Be³⁺ in a spherical cavity with a metal wall: local-energy bounds

In atomic units, H = −½∇² − 4/r + 16 − 0.125/(0.0625 − r²) acts in the 3D continuum region r < 0.25, with ψ = 0 at r = 0.25. The last two terms are the potentials of the charge that the nucleus and the electron induce on the grounded wall. Bound E, the second level with ℓ = 0, from both sides. Levels are counted within that sector.

Bounds are rounded outwards (lower ones down, upper ones up). Gaps come from the printed numbers.

Put r = 0.25x and write the radial function as f(x). On 0 < x < 1,
  Hf = [−(8x − 8x³)f″ − (16 − 16x²)f′ − (16 − 14x − 16x² + 16x³)f]/(x − x³).
The boundary condition is f(1) = 0. Any such f with one simple node and a bounded local energy e = Hf/f is the second eigenfunction of H − e, with eigenvalue 0, so E lies between the extremes of e. The node is put at x = 10/21. For e to stay finite, f needs f′(0) = −f(0) (the cusp), f″(1) = −(15/8)f′(1) and f″(10/21) = −(21/5)f′(10/21).

The simplest choice is f = 18817000 − 18817000x − 136176240x² + 256817397x³ − 139405266x⁴ + 18764109x⁵ = (1 − x)(10 − 21x)(1881700 + 3951570x − 5319327x² + 893529x³). Then e = (710096952 + 637488676x − 163731246x² − 85109232x³ + 14296464x⁴)/(1881700 + 5833270x − 1367757x² − 4425798x³ + 893529x⁴), which is least near x = 0.49 and greatest at x = 1, so 247 ≤ E ≤ 396.

Degree 6 allows:
  f = (1 − x)(10 − 21x)(2700 + 5670x − 2437x² − 9681x³ + 5684x⁴) = 27000 − 27000x − 143440x² + 97807x³ + 305774x⁴ − 379505x⁵ + 119364x⁶,
  f′ = −27000 − 286880x + 293421x² + 1223096x³ − 1897525x⁴ + 716184x⁵,
  f″ = −286880 + 586842x + 3669288x² − 7590100x³ + 3580920x⁴,
  (x − x³)·Hf = 7695120x − 7472432x² − 60246032x³ + 95084546x⁴ + 23030404x⁵ − 94976622x⁶ + 30812936x⁷ + 7981904x⁸ − 1909824x⁹,
  e = (769512 + 2407756x − 154266x² − 2028392x³ − 154896x⁴ + 90944x⁵)/(2700 + 8370x + 3233x² − 12118x³ − 3997x⁴ + 5684x⁵).
Expand both polynomials in x^j(1 − x)^(5 − j):
j | numerator | denominator | ratio
0 | 769512 | 2700 | 285.0
1 | 6255316 | 21870 | 286.0
2 | 17171878 | 63713 | 269.5
3 | 19650466 | 74801 | 262.7
4 | 8804106 | 28446 | 309.5
5 | 930658 | 3872 | 240.4
The denominators are positive, so f has no other zero and e is a weighted mean of the ratios. Rows 5 and 4, rounded outwards, prove 240.3 ≤ E ≤ 309.6. Subdivision sharpens that to 240.3 ≤ E ≤ 285.1, with e least at x = 1.

Degree 8 does better:
  f = (1 − x)(10 − 21x)(5300 + 11130x − 3643x² − 19564x³ + 5009x⁴ + 10050x⁵ − 4410x⁶) = 53000 − 53000x − 270160x² + 151023x³ + 580071x⁴ − 465623x⁵ − 250461x⁶ + 347760x⁷ − 92610x⁸,
  f′ = −53000 − 540320x + 453069x² + 2320284x³ − 2328115x⁴ − 1502766x⁵ + 2434320x⁶ − 740880x⁷,
  f″ = −540320 + 906138x + 6960852x² − 9312460x³ − 7513830x⁴ + 14605920x⁵ − 5186160x⁶,
  (x − x³)·Hf = 14557680x − 10917648x² − 113673648x³ + 115606354x⁴ + 199276146x⁵ − 263192578x⁶ − 56613254x⁷ + 165589472x⁸ − 45068364x⁹ − 7045920x¹⁰ + 1481760x¹¹,
  e = (1455768 + 4876884x + 1057866x² − 6404798x³ − 1591504x⁴ + 2682044x⁵ + 160800x⁶ − 70560x⁷)/(5300 + 16430x + 7487x² − 23207x³ − 14555x⁴ + 15059x⁵ + 5640x⁶ − 4410x⁷).
Expand both polynomials in x^j(1 − x)^(7 − j):
j | numerator | denominator | ratio
0 | 1455768 | 5300 | 274.67
1 | 15067260 | 53530 | 281.47
2 | 60890298 | 217367 | 280.13
3 | 122989672 | 446178 | 275.65
4 | 131857524 | 481587 | 273.80
5 | 73781792 | 264772 | 278.66
6 | 19872194 | 72380 | 274.55
7 | 2166500 | 7744 | 279.76
Rows 4 and 1, rounded outwards, prove 273.79 ≤ E ≤ 281.48. Subdivision sharpens that to 274.67 ≤ E ≤ 279.77, with e least at x = 0.

The next level in the sector is Δ ≈ 388 higher. Polynomials that share a numerical solution's node, near x = 0.4770, are fitted to flatten e about its energy. Checked exactly, they give:
degree | lower | upper | gap/Δ | seconds
7 | 272.7 | 280.9 | 0.021 | 0.02
9 | 277.17 | 277.47 | 7.7e-4 | 0.02
11 | 277.3276 | 277.3328 | 1.3e-5 | 0.02
13 | 277.330348 | 277.330414 | 1.7e-7 | 0.04

At E ≈ 277.3 the eigenfunction's series begins 1 − x − 5.15x² + 3.60x³ + 8.11x⁴ − 4.48x⁵, and f/53000 begins 1 − x − 5.10x² + 2.85x³ + 10.9x⁴ − 8.79x⁵. The printed f of degree 8 has ⟨r⟩ ≈ 0.1260, against 0.1258 for the eigenfunction (both uncertified). Its bounds are 0.013 Δ apart, while its mean energy is only 3.6e-6 Δ below E (from unrounded values). With the node held at 10/21, the fit of degree 13 gives only 276.1 ≤ E ≤ 278.7, a gap of 0.0067 Δ.

Local-energy bounds on the lowest level at four values of ℓ:
ℓ | lower | upper
0 | 51.02 | 51.03
1 | 143.97 | 143.98
2 | 251.36 | 251.37
3 | 377.75 | 377.76
So E lies above the lowest levels of ℓ = 0, 1 and 2, and below every level of ℓ = 3.